From DQG towards DQG+T1+T2, one inequality at a time: ClNP, (7e, 6o)

The model geometry is Cs, with these bond lengths in Å: P–N 1.56; N–Cl 1.72. Angle: Cl–N–P 130°. H is the Coulomb Hamiltonian of 7 electrons in the 6 natural orbitals of a ²A′ CASSCF/cc-pVTZ solution, with 16 inner orbitals (13 a′, 3 a″) kept full. This finite model is defined by its integrals in double precision, and its lower bounds say nothing about the continuum.

Orbitals (Cs labels; main atomic weights):
1 (a′): σ(P–N); N 2s 50%, P 3p 25%
2 (a′): σ(P–N); N 2p 68%, P 3p 28%
3 (a″): π(P–N); N 2p 60%, P 3p 38%
4 (a′): in-plane π*(P–N); P 3p 80%, N 2p 11%
5 (a″): π*(P–N); P 3p 57%, N 2p 38%
6 (a′): σ*(P–N); P 3p 45%, N 2p 17%, non-valence 14%

The determinant Φ with occupations |222100⟩ and unpaired spins up lies at −854.6370 hartree. E is H's lowest doublet eigenvalue, in millihartree (mEh) from there, and −E will be called the correlation energy. Starting from the DQG lower bound, how much does each short violated inequality of type T1 or T2 buy?

Energy bounds are rounded outwards (lower ones down, upper ones up). The gaps and percentages that follow come from the printed numbers.

⟨H⟩ is linear in the one- and two-electron density matrices (the moments), so its minimum under conditions that every state obeys is a lower bound, here certified in interval arithmetic. The minimizing moments are called the optimum. With annihilators a, occupations n = a†a and their total N, ⟨B†B⟩ ≥ 0 for any linear combination B of monomials aa (D), a†a† (Q) or a†a (G). For aaa (T1) or a†aa (T2), the three-electron terms cancel in ⟨B†B + BB†⟩ ≥ 0. With S_z = S = 1/2, the sum rules are ⟨X(N↑ − 4)⟩ = ⟨X(N↓ − 3)⟩ = ⟨XS₊⟩ = 0 for X = 1 or a†a.

Full CI (108 ²A′ functions) gives a state Ψ with the leading weights |222100⟩ 0.938, |220120⟩ 0.028, |211111⟩ 0.0095, |211210⟩ 0.0064, |121210⟩ 0.0043, |202102⟩ 0.0038 and occupations 1.989, 1.970, 1.917, 1.013, 0.085, 0.026. Ψ proves E ≤ −77.047 and is numerically exact, so a lower bound's gap to that is its own slack. DQG gives E ≥ −80.84, a gap of 4.9% of the correlation energy, and DQG+T1+T2 gives E ≥ −77.266 (0.28%, in 3.8 s). Each step below finds a few monomials that expose a violation in the last optimum, imposes the condition on all their combinations (a small block of its matrix), and minimizes again. Progress is given as a share of the way from DQG to DQG+T1+T2. Moments are uncertified, and those of the DQG optimum include the occupations 1.987, 1.966, 1.909, 1.015, 0.096, 0.028.

Step 1. The optimum violates T1 on orbitals 1 [σ(P–N)], 3 [π(P–N)] and 5 [π*(P–N)]. Take B₁ = a₃↓a₁↓a₁↑ and B₂ = a₅↓a₅↑a₃↓ (braces are anticommutators).
rounded mean of | Ψ | DQG
{B₁†, B₁} = n₁↑n₁↓n₃↓ + (1−n₁↑)(1−n₁↓)(1−n₃↓) = 1 − n₁↑ − n₁↓ − n₃↓ + n₁↑n₁↓ + n₁↑n₃↓ + n₁↓n₃↓ | 0.9529 | 0.9492
{B₂†, B₂} = n₃↓n₅↑n₅↓ + (1−n₃↓)(1−n₅↑)(1−n₅↓) | 0.0016 | 0.0007
{B₁†, B₂} = [n₃↓ + (1−n₃↓)]a†₁↑a†₁↓a₅↓a₅↑ = a†₁↑a†₁↓a₅↓a₅↑ | −0.0293 | −0.0372
In the last column the cross term's size exceeds the Cauchy–Schwarz limit √(0.9492×0.0007) = 0.0258. For B = B₁ + 18B₂, ⟨B†B + BB†⟩ = 0.9492 + 324×0.0007 − 36×0.0372 = −0.1632, against 0.4165 in Ψ. Then E ≥ −80.83, up by 0.01, and 0.3% of the way.

Step 2. The optimum violates T1 on orbitals 1, 2 [σ(P–N)] and 6 [σ*(P–N)]. Take B₁ = a₆↑a₂↓a₁↑ and B₂ = a₆↑a₂↓a₂↑.
rounded mean of | Ψ | after step 1
{B₁†, B₁} = n₁↑n₂↓n₆↑ + (1−n₁↑)(1−n₂↓)(1−n₆↑) = 1 − n₁↑ − n₂↓ − n₆↑ + n₁↑n₂↓ + n₁↑n₆↑ + n₂↓n₆↑ | 0.0062 | 0.0043
{B₂†, B₂} = n₂↑n₂↓n₆↑ + (1−n₂↑)(1−n₂↓)(1−n₆↑) | 0.0022 | 0.0006
{B₁†, B₂} = [n₂↓n₆↑ − (1−n₂↓)(1−n₆↑)]a†₁↑a₂↑ = −(1 − n₂↓ − n₆↑)a†₁↑a₂↑ | −0.0021 | −0.0023
In the last column the cross term's size exceeds the Cauchy–Schwarz limit √(0.0043×0.0006) = 0.0016. For B = B₁ + 2B₂, ⟨B†B + BB†⟩ = 0.0043 + 4×0.0006 − 4×0.0023 = −0.0025, against 0.0066 in Ψ. Then E ≥ −80.82, up by 0.01, and 0.6% of the way.

Step 3. The optimum violates T1 on orbitals 2 [σ(P–N)], 3 [π(P–N)] and 6 [σ*(P–N)]. Take B₁ = a₆↑a₃↑a₂↓ and B₂ = a₆↑a₃↓a₂↑.
rounded mean of | Ψ | after step 2
{B₁†, B₁} = n₂↓n₃↑n₆↑ + (1−n₂↓)(1−n₃↑)(1−n₆↑) = 1 − n₂↓ − n₃↑ − n₆↑ + n₂↓n₃↑ + n₂↓n₆↑ + n₃↑n₆↑ | 0.0125 | 0.0140
{B₂†, B₂} = n₂↑n₃↓n₆↑ + (1−n₂↑)(1−n₃↓)(1−n₆↑) | 0.0025 | 0.0007
{B₁†, B₂} = [n₆↑ + (1−n₆↑)]a†₂↓a†₃↑a₃↓a₂↑ = a†₂↓a†₃↑a₃↓a₂↑ | −0.0033 | −0.0043
In the last column the cross term's size exceeds the Cauchy–Schwarz limit √(0.0140×0.0007) = 0.0031. For B = B₁ + 3B₂, ⟨B†B + BB†⟩ = 0.0140 + 9×0.0007 − 6×0.0043 = −0.0055, against 0.0152 in Ψ. Then E ≥ −80.82, with no visible gain.

Step 4. The optimum violates T2 on orbitals 2 [σ(P–N)], 3 [π(P–N)], 5 [π*(P–N)] and 6 [σ*(P–N)]. Take B₁ = a†₂↓a₆↑a₃↑ and B₂ = a†₆↓a₆↑a₅↑.
rounded mean of | Ψ | after step 3
{B₁†, B₁} = (1−n₂↓)n₃↑n₆↑ + n₂↓(1−n₃↑)(1−n₆↑) = n₂↓ − n₂↓n₃↑ − n₂↓n₆↑ + n₃↑n₆↑ | 0.0375 | 0.0413
{B₂†, B₂} = n₅↑n₆↑(1−n₆↓) + (1−n₅↑)(1−n₆↑)n₆↓ | 0.0040 | 0.0028
{B₁†, B₂} = [n₆↑ + (1−n₆↑)]a†₃↑a†₆↓a₅↑a₂↓ = a†₃↑a†₆↓a₅↑a₂↓ | −0.0103 | −0.0119
In the last column the cross term's size exceeds the Cauchy–Schwarz limit √(0.0413×0.0028) = 0.0108. For B = B₁ + 3B₂, ⟨B†B + BB†⟩ = 0.0413 + 9×0.0028 − 6×0.0119 = −0.0049, against 0.0117 in Ψ. Then E ≥ −80.81, up by 0.01, and 0.8% of the way.

Step 5. The optimum violates T1 on orbitals 1, 2 [σ(P–N)], 4 [in-plane π*(P–N)] and 6 [σ*(P–N)]. Take B₁ = a₆↑a₄↑a₂↓, B₂ = a₆↑a₂↓a₁↑ and B₃ = a₆↑a₂↓a₂↑.
rounded mean of | Ψ | after step 4
{B₁†, B₁} = n₂↓n₄↑n₆↑ + (1−n₂↓)(1−n₄↑)(1−n₆↑) = 1 − n₂↓ − n₄↑ − n₆↑ + n₂↓n₄↑ + n₂↓n₆↑ + n₄↑n₆↑ | 0.0065 | 0.0052
{B₂†, B₂} = n₁↑n₂↓n₆↑ + (1−n₁↑)(1−n₂↓)(1−n₆↑) | 0.0062 | 0.0047
{B₃†, B₃} = n₂↑n₂↓n₆↑ + (1−n₂↑)(1−n₂↓)(1−n₆↑) | 0.0022 | 0.0010
{B₁†, B₂} = −[n₂↓n₆↑ − (1−n₂↓)(1−n₆↑)]a†₄↑a₁↑ = (1 − n₂↓ − n₆↑)a†₄↑a₁↑ | 0.0007 | 0.0011
{B₁†, B₃} = −[n₂↓n₆↑ − (1−n₂↓)(1−n₆↑)]a†₄↑a₂↑ = (1 − n₂↓ − n₆↑)a†₄↑a₂↑ | 0.0016 | 0.0021
{B₂†, B₃} = [n₂↓n₆↑ − (1−n₂↓)(1−n₆↑)]a†₁↑a₂↑ = −(1 − n₂↓ − n₆↑)a†₁↑a₂↑ | −0.0021 | −0.0022
For B = B₁ − B₂ − 2B₃, the last column gives ⟨B†B + BB†⟩ = 0.0052 + 0.0047 + 4×0.0010 − 2×0.0011 − 4×0.0021 − 4×0.0022 = −0.0055, against 0.0053 in Ψ. Then E ≥ −80.76, up by 0.05, and 2.2% of the way.

Step 6. The optimum violates T1 on orbitals 2 [σ(P–N)], 4 [in-plane π*(P–N)], 5 [π*(P–N)] and 6 [σ*(P–N)]. Take B₁ = a₅↑a₄↓a₂↓, B₂ = a₆↓a₅↓a₂↑ and B₃ = a₆↓a₅↑a₂↓, with {B₁†, B₂} = 0.
rounded mean of | Ψ | after step 5
{B₁†, B₁} = n₂↓n₄↓n₅↑ + (1−n₂↓)(1−n₄↓)(1−n₅↑) = 1 − n₂↓ − n₄↓ − n₅↑ + n₂↓n₄↓ + n₂↓n₅↑ + n₄↓n₅↑ | 0.0105 | 0.0115
{B₂†, B₂} = n₂↑n₅↓n₆↓ + (1−n₂↑)(1−n₅↓)(1−n₆↓) | 0.0051 | 0.0057
{B₃†, B₃} = n₂↓n₅↑n₆↓ + (1−n₂↓)(1−n₅↑)(1−n₆↓) | 0.0045 | 0.0037
{B₁†, B₃} = −[n₂↓n₅↑ − (1−n₂↓)(1−n₅↑)]a†₄↓a₆↓ = (1 − n₂↓ − n₅↑)a†₄↓a₆↓ | 0.0050 | 0.0053
{B₂†, B₃} = [n₆↓ + (1−n₆↓)]a†₂↑a†₅↓a₅↑a₂↓ = a†₂↑a†₅↓a₅↑a₂↓ | 0.0022 | 0.0038
For B = B₁ + B₂ − 2B₃, the last column gives ⟨B†B + BB†⟩ = 0.0115 + 0.0057 + 4×0.0037 − 4×0.0053 − 4×0.0038 = −0.0044, against 0.0048 in Ψ. Then E ≥ −80.74, up by 0.02, and 2.8% of the way.

Step 7. The optimum violates T2 on orbitals 1, 2 [σ(P–N)], 3 [π(P–N)], 5 [π*(P–N)] and 6 [σ*(P–N)]. Take B₁ = a†₅↑a₆↓a₃↓, B₂ = a†₆↑a₆↓a₁↓ and B₃ = a†₆↑a₆↓a₂↓.
rounded mean of | Ψ | after step 6
{B₁†, B₁} = n₃↓(1−n₅↑)n₆↓ + (1−n₃↓)n₅↑(1−n₆↓) = n₅↑ − n₃↓n₅↑ + n₃↓n₆↓ − n₅↑n₆↓ | 0.0358 | 0.0387
{B₂†, B₂} = n₁↓(1−n₆↑)n₆↓ + (1−n₁↓)n₆↑(1−n₆↓) | 0.0059 | 0.0061
{B₃†, B₃} = n₂↓(1−n₆↑)n₆↓ + (1−n₂↓)n₆↑(1−n₆↓) | 0.0028 | 0.0017
{B₁†, B₂} = −[n₆↓ + (1−n₆↓)]a†₃↓a†₆↑a₅↑a₁↓ = −a†₃↓a†₆↑a₅↑a₁↓ | 0.0026 | 0.0030
{B₁†, B₃} = −[n₆↓ + (1−n₆↓)]a†₃↓a†₆↑a₅↑a₂↓ = −a†₃↓a†₆↑a₅↑a₂↓ | 0.0050 | 0.0060
{B₂†, B₃} = [(1−n₆↑)n₆↓ − n₆↑(1−n₆↓)]a†₁↓a₂↓ = −(n₆↑ − n₆↓)a†₁↓a₂↓ | −0.0022 | −0.0026
For B = B₁ − 2B₂ − 4B₃, the last column gives ⟨B†B + BB†⟩ = 0.0387 + 4×0.0061 + 16×0.0017 − 4×0.0030 − 8×0.0060 − 16×0.0026 = −0.0113, against 0.0186 in Ψ. Then E ≥ −80.71, up by 0.03, and 3.6% of the way.

Step 8. The optimum violates T2 on orbitals 1, 2 [σ(P–N)], 5 [π*(P–N)] and 6 [σ*(P–N)]. Take B₁ = a†₅↓a₆↑a₁↑ and B₂ = a†₅↓a₆↑a₂↑.
rounded mean of | Ψ | after step 7
{B₁†, B₁} = n₁↑(1−n₅↓)n₆↑ + (1−n₁↑)n₅↓(1−n₆↑) = n₅↓ − n₁↑n₅↓ + n₁↑n₆↑ − n₅↓n₆↑ | 0.0087 | 0.0087
{B₂†, B₂} = n₂↑(1−n₅↓)n₆↑ + (1−n₂↑)n₅↓(1−n₆↑) | 0.0018 | 0.0001
{B₁†, B₂} = [(1−n₅↓)n₆↑ − n₅↓(1−n₆↑)]a†₁↑a₂↑ = −(n₅↓ − n₆↑)a†₁↑a₂↑ | −0.0023 | −0.0022
In the last column the cross term's size exceeds the Cauchy–Schwarz limit √(0.0087×0.0001) = 0.0009. For B = B₁ + 3B₂, ⟨B†B + BB†⟩ = 0.0087 + 9×0.0001 − 6×0.0022 = −0.0036, against 0.0111 in Ψ. Then E ≥ −80.71, with no visible gain.

Some later steps, taken in the same way:
step | type | the block's lowest eigenvalue | E ≥ | of the way | gap over −E
10 | T1 | −0.00052 | −80.69 | 4.2% | 4.7%
15 | T1 | −0.00036 | −80.65 | 5.3% | 4.7%
20 | T2 | −0.00066 | −80.60 | 6.7% | 4.6%
30 | T2 | −0.00038 | −80.51 | 9.2% | 4.5%
40 | T1 | −0.00022 | −80.45 | 11% | 4.4%

At step 10, withdrawing the block of step 1, 2, 3, 4, 5, 6, 7 or 8 would cost 0.01, under 0.01, under 0.01, under 0.01, 0.07, 0.01, 0.02 or under 0.01 mEh. After step 40, the whole matrices still have an eigenvalue of −0.0018 in T1 and −0.0032 in T2.